Bounds on ground-state correlations in the Emery model on the CuO chain

Spin-½ holes move on an infinite one-dimensional lattice with sites A and B in each cell. A is copper, and the rest oxygen. Each cell's bonds, with the far end's cell offset in brackets, are A–B, B–A(1). Each site has two bonds.

  H = −Σ_bonds t T_ij + Σ_sites [U d_i + ε n_i],

with T_ij = Σ_σ (c†_iσ c_jσ + h.c.), n_i = n_i↑ + n_i↓ and d_i = n_i↑ n_i↓. Here t = 1; U = 6, ε = 0 on A; U = 3, ε = 3 on B. There are n = 5/8 holes per site, or 5/4 per cell, and e is the ground-state energy per site. What can be proved about ⟨n(B0)⟩ and ⟨d(B0)⟩ and about other local means, in any ground state averaged over the translations and point symmetries of H? Sites are named by position, so B1 is site B of cell 1.

Bounds and proved ranges are rounded outwards (lower ends down, upper ends up). Percentages and ratios come from the printed numbers.

Averaging also over spin rotations changes none of the means bounded here. The state's expectation values (moments) have the given density, and obey four more kinds of constraint. Minimizing and maximizing a mean over all symmetric moments that do so is a semidefinite program, whose dual certifies the range.

Positivity: ⟨O†O⟩ ≥ 0 for every O on one bond, and for all linear combinations of the following. Operators are taken from windows: those of radius 0 to 5, counted in bonds, around the site B0 hold 1, 3, 5, 7, 9 and 11 sites. The largest supplies c_i; b_i. That of radius 2 supplies S_i; {n_i, n_i²}; c_i c_i; c†_i c_j; c_i c_j; ñ_i c_j; S_i c_j; c†_i c_j c_j; S_i S_j; c†_i c_j c_k; S_i c_l. Here a pair i, j is a bond; a triple i, j, k is any three connected sites; l is two bonds from i; ñ_i = n_i − 1; b_iσ = (2n_i,−σ − 1)c_iσ; S is the spin. Adjoints and all spin components are included. Positivity is also imposed for all O on the sites A0 B0 A1 and B0 A1 B1. These involve 635 moments and give e ≥ −0.1112.

Energy: a ground state lies below every trial state. Uncorrelated sites, filled at random so as to minimize just the on-site terms, have energy 0.375. A Hartree–Fock state (local spins up to 0.41, a net spin of 0.19 per site) gives e ≤ 0.0025. Matrix-product states of bond dimension 16, 40 and 100 give e ≤ −0.0843, −0.0865 and −0.0869. So the moments' energy is held below −0.0869.

Stationarity: ⟨[H, O]⟩ = 0 for every number-conserving O. A search among O of low degree gave 28 independent equations with no new moments, raising the bound to −0.1101. Examples follow. We write P_ij = c†_i↑ c†_i↓ c_j↓ c_j↑ + h.c., X_ij = Σ_σ (c†_iσ c_jσ + h.c.) n_i,−σ, Y_ij = Σ_σ (c†_iσ c_jσ + h.c.)(n_i,−σ − n_j,−σ)², S_ij = ½ c†_i σ c_j + h.c. (σ being the Pauli matrices) and R_kij = c†_k↑ c†_k↓ (c_i↓ c_j↑ + c_j↓ c_i↑) + h.c.
O = Σ_σ c†_iσ c_jσ − h.c., with i = B1, j = A1, gives after merging equivalent terms
  −2⟨n(A1)⟩ + 2⟨n(B1)⟩ + 3⟨T(A1,B1)⟩ − 6⟨X(A1,B1)⟩ + 3⟨X(B1,A1)⟩ − ⟨T(A1,A2)⟩ + ⟨T(B0,B1)⟩ = 0.
From the best trial state's unrounded means these terms are about −1.82140, 0.67860, 2.27511, −1.43820, 0.33963, −0.36144 and 0.32755, with sum −0.00015. Without stationarity, the moments found at the lowest and highest ⟨n(B0)⟩ make it −0.90 and 0.95.
O = Σ_σ n_i,−σ c†_iσ c_jσ − h.c., with i = A1, j = B1, gives after merging equivalent terms
  4⟨d(A1)⟩ − ⟨n(A1) n(B1)⟩ + 4⟨S(A1)·S(B1)⟩ + 2⟨P(A1,B1)⟩ + 1.5⟨X(A1,B1)⟩ − 1.5⟨X(B1,A1)⟩ + 1.5⟨Y(A1,B1)⟩ + ⟨X(A1,A2)⟩ − 0.5⟨n(A1) T(B0,B1)⟩ + 2⟨S(A1)·S(B0,B1)⟩ + ⟨R(A1,B0,B1)⟩ = 0.
From the best trial state's unrounded means these terms are about 0.189, −0.243, −0.450, 0.068, 0.360, −0.170, 0.509, 0.168, −0.089, −0.449 and 0.107, which cancel to three decimals. Without stationarity, the moments found at the lowest and highest ⟨n(B0)⟩ make it 0.36 and −0.25.
O = Σ_σ n_i,−σ c†_iσ c_jσ − h.c., with i = B1, j = A1, gives after merging equivalent terms
  4⟨d(B1)⟩ − ⟨n(A1) n(B1)⟩ + 4⟨S(A1)·S(B1)⟩ + 2⟨P(A1,B1)⟩ − 3⟨X(A1,B1)⟩ + 3⟨X(B1,A1)⟩ + 3⟨Y(A1,B1)⟩ + ⟨X(B0,B1)⟩ − 0.5⟨n(B1) T(A1,A2)⟩ + 2⟨S(B1)·S(A1,A2)⟩ + ⟨R(B1,A1,A2)⟩ = 0.
From the best trial state's unrounded means these terms are about 0.05428, −0.24288, −0.45008, 0.06840, −0.71910, 0.33963, 1.01733, 0.03981, −0.01967, −0.24450 and 0.15649, with sum −0.00029. Without stationarity, the moments found at the lowest and highest ⟨n(B0)⟩ make it −0.14 and 0.13.

Stability: the state is a ground state of H − μN for some chemical potential μ, so ⟨O†[H − μN, O]⟩ ≥ 0. This is imposed for linear combinations of one-site operators from the window of radius 2. Since μ is unknown, they have to conserve N. For Hermitian O it is the sum rule ⟨[O, [H, O]]⟩ ≥ 0:
  O = d(B0) gives 2⟨X(B0,A0)⟩ ≥ 0;
  O = n(B0) gives 2⟨T(A0,B0)⟩ ≥ 0.

The table has the proved ranges as constraints are added, and then as some are weakened again.
constraints | ⟨n(B0)⟩ | ⟨d(B0)⟩ | seconds
single bonds and energy | 0.1555 to 0.6440 | 0.0000 to 0.1148 | <0.1
positivity and energy | 0.2695 to 0.4334 | 0.0012 to 0.0357 | 2
+ stationarity | 0.3192 to 0.3671 | 0.0104 to 0.0223 | 2
+ stability | 0.3192 to 0.3671 | 0.0104 to 0.0223 | 2
all four, with the mean-field ceiling 0.0025 | 0.2816 to 0.4211 | 0.0048 to 0.0484 | 2
no energy ceiling | 0.1633 to 1.0119 | 0.0000 to 0.3725 | 2
no energy ceiling and no stability | 0.1344 to 1.1894 | 0.0000 to 0.5629 | 3
For ⟨n(B0)⟩, stationarity narrows the range by 71%. With no ceiling it is 18 times as wide, and there stability cuts 20% of the range. For ⟨d(B0)⟩, stationarity narrows the range by 66%. With no ceiling it is 31 times as wide, and there stability cuts 34% of the range.

With all constraints, the proved ranges are these, beside uncertified values.
mean | bonds apart | proved range | best trial state | mean field
⟨n(B0)⟩ | 0 | 0.3192 to 0.3671 | 0.3393 | 0.2946
⟨n(A0)⟩ | 0 | 0.882 to 0.931 | 0.911 | 0.955
⟨d(B0)⟩ | 0 | 0.0104 to 0.0223 | 0.0136 | 0.0205
⟨d(A0)⟩ | 0 | 0.041 to 0.057 | 0.047 | 0.061
⟨T(A0,B0)⟩ | 1 | 0.724 to 0.820 | 0.758 | 0.652
⟨T(B0,B1)⟩ | 2 | 0.251 to 0.450 | 0.328 | 0.419
⟨T(A0,A1)⟩ | 2 | 0.208 to 0.538 | 0.361 | 0.031
⟨T(A0,B1)⟩ | 3 | −0.082 to 0.211 | 0.038 | 0.126
⟨S(A0)·S(B0)⟩ | 1 | −0.130 to −0.089 | −0.113 | −0.052
⟨S(A0)·S(A1)⟩ | 2 | −0.331 to 0.053 | −0.164 | 0.169
⟨S(B0)·S(B1)⟩ | 2 | −0.048 to 0.009 | −0.012 | −0.014
⟨n(A0) n(B0)⟩ | 1 | 0.224 to 0.260 | 0.243 | 0.222
⟨n(A0) n(A1)⟩ | 2 | 0.758 to 0.865 | 0.823 | 0.907
⟨n(B0) n(B1)⟩ | 2 | 0.044 to 0.153 | 0.091 | 0.058
⟨P(A0,B0)⟩ | 1 | 0.026 to 0.044 | 0.034 | 0.047
⟨P(A0,A1)⟩ | 2 | −0.020 to 0.027 | 0.003 | −0.006

The sign of the spin correlation is antiferromagnetic for ⟨S(A0)·S(B0)⟩, and left open for ⟨S(A0)·S(A1)⟩ and ⟨S(B0)·S(B1)⟩. The ranges prove, for instance, ⟨n(A0)⟩ > ⟨n(B0)⟩, ⟨d(A0)⟩ > ⟨d(B0)⟩ and ⟨n(A0) n(A1)⟩ > ⟨n(B0) n(B1)⟩. They exclude the mean-field value of 10 of these means. The energy itself is known to 5.0% of the 0.4619 gained over the uncorrelated sites: −0.1101 ≤ e ≤ −0.0869.